14 s and d bosons between the U(5) and SU(3) limits: the lowest L = 8 level

In the interacting boson model of a nucleus, 14 bosons occupy one s and five d states. With n_d the number of d bosons, d̃_m = (−1)^m d_(−m) and T_k = [d† × d̃] coupled to rank k,
H = 70 n_d − Q·Q + 2 T₃·T₃, Q = d†s + s†d̃ − (√7/2) T₂,
in units of the quadrupole strength. Bound E, the lowest energy with angular momentum L = 8.

After allowing for any numerical error, bounds are rounded outwards (lower ones down, upper ones up), and gaps come from the printed numbers. In the pair matrices, diagonal elements are rounded down, and the others away from zero.

Q is a generator of SU(3), and Q·Q = C/2 − 3L(L + 1)/8, with the Casimir C = λ² + μ² + λμ + 3λ + 3μ. Also T₃·T₃ = τ(τ + 3)/2 − L(L + 1)/10, with τ the d bosons' seniority. So at L = 8, H = f − 0.5 C, with f = 70 n_d + τ(τ + 3) + 12.6, and E is at least the sum of the parts' minima. This L allows τ = 4, 5, 6, 7, 8, … with n_d = τ, τ + 2, …, and f is least at n_d = 4, τ = 4. With C ≤ 28·31 (at λ = 28, μ = 0), E ≥ 320.6 − 434 ≥ −113.40.

H is also a sum over 91 pairs, once one-body terms are shared among 13 partners. On the pair states (s², d²) of spin 0, (sd, d²) of spin 2 and d² of spin 4, the pair Hamiltonian, rounded so that its lowest eigenvalues can only fall, is [−0.7693, −4.4722; −4.4722, 1.6769], [3.0038, 3.7417; 3.7417, 14.7269] and 10.1769, with lowest eigenvalues ≥ −4.1827, 1.9113 and 10.1769. So E ≥ 91·(−4.1827) ≥ −380.63. Fixing ⟨L·L⟩ = 72 gives −71.52. That optimum is no state, since its unrounded moments give ⟨|d†s − s†d̃|²⟩ ≈ −100 and ⟨T₃·T₃⟩ ≈ −5.5.

Squares of one-body operators can't be negative, so they can be subtracted from H first, as can any multiple of L·L − 72, which vanishes in this sector. The best choice, rounded, is O₁†·O₁ + 1.21 (L·L − 72), with O₁ = −0.5 d†s + 1.5 s†d̃ + 0.1 (√7/2) T₂. The pair matrices become [−0.0042, −1.1181; −1.1181, 15.6535], [0.6321, 3.5546; 3.5546, 21.486] and −0.0215, with lowest eigenvalues ≥ −0.0837, 0.0428 and −0.0215. So E ≥ 91·(−0.0837) ≥ −7.62. Unrounded, the bound is −6.29. Reoptimized, it falls to −57.08 without the squares of rank 2, while any other one kind can be left out to these digits.

The lowest L = 8 states of the three symmetry limits, and diagonalization (351 states), give upper bounds. The relaxations' moments are uncertified.
source | bound on E | ⟨n_d⟩ | ⟨n_d²⟩ | ⟨Q·Q⟩ | ⟨T₃·T₃⟩
U(5) vibrator | ≤ 146.61 | 4.00 | 16.00 | 147.00 | 6.80
O(6) γ-soft rotor | ≤ 241.11 | 7.00 | 52.00 | 262.50 | 6.80
SU(3) rotor | ≤ 282.26 | 9.43 | 91.85 | 407.00 | 14.50
diagonalization | ≤ 95.03 | 4.88 | 25.11 | 264.16 | 8.71
with squares (40 ms) | ≥ −6.29 | 1.77 | 19.18 | 136.85 | 3.48
pairs and L·L (20 ms) | ≥ −71.52 | 2.72 | 38.14 | 251.12 | −5.55
So −6.29 ≤ E ≤ 95.03, with the lower bound from the unrounded squares, which aren't printed. Relative to the quadrupole energy 264.16, the gaps are 79% for the separate Casimirs, 63% for pairs with ⟨L·L⟩ fixed and 38% with squares. Those last two fix only the mean of L·L, and mixing 18/203 of the true L = 28 level into the L = 0 one meets that at the energy (18/203)·926.10 + (185/203)·(−91.47) ≈ −1.24, which no positivity condition could exclude.

Two lower bounds and the upper bound, for even L up to 8:
L | Casimirs | with squares | E ≤
0 | −434.00 | −92.43 | −91.47
2 | −358.95 | −85.51 | −52.52
4 | −280.50 | −68.98 | −9.18
6 | −198.65 | −42.58 | 39.98
8 | −113.40 | −6.29 | 95.03
E(2) − E(0) lies between 5.96 and 39.91, and the ratio [E(4) − E(0)]/[E(2) − E(0)] between 0.57 and 13.81.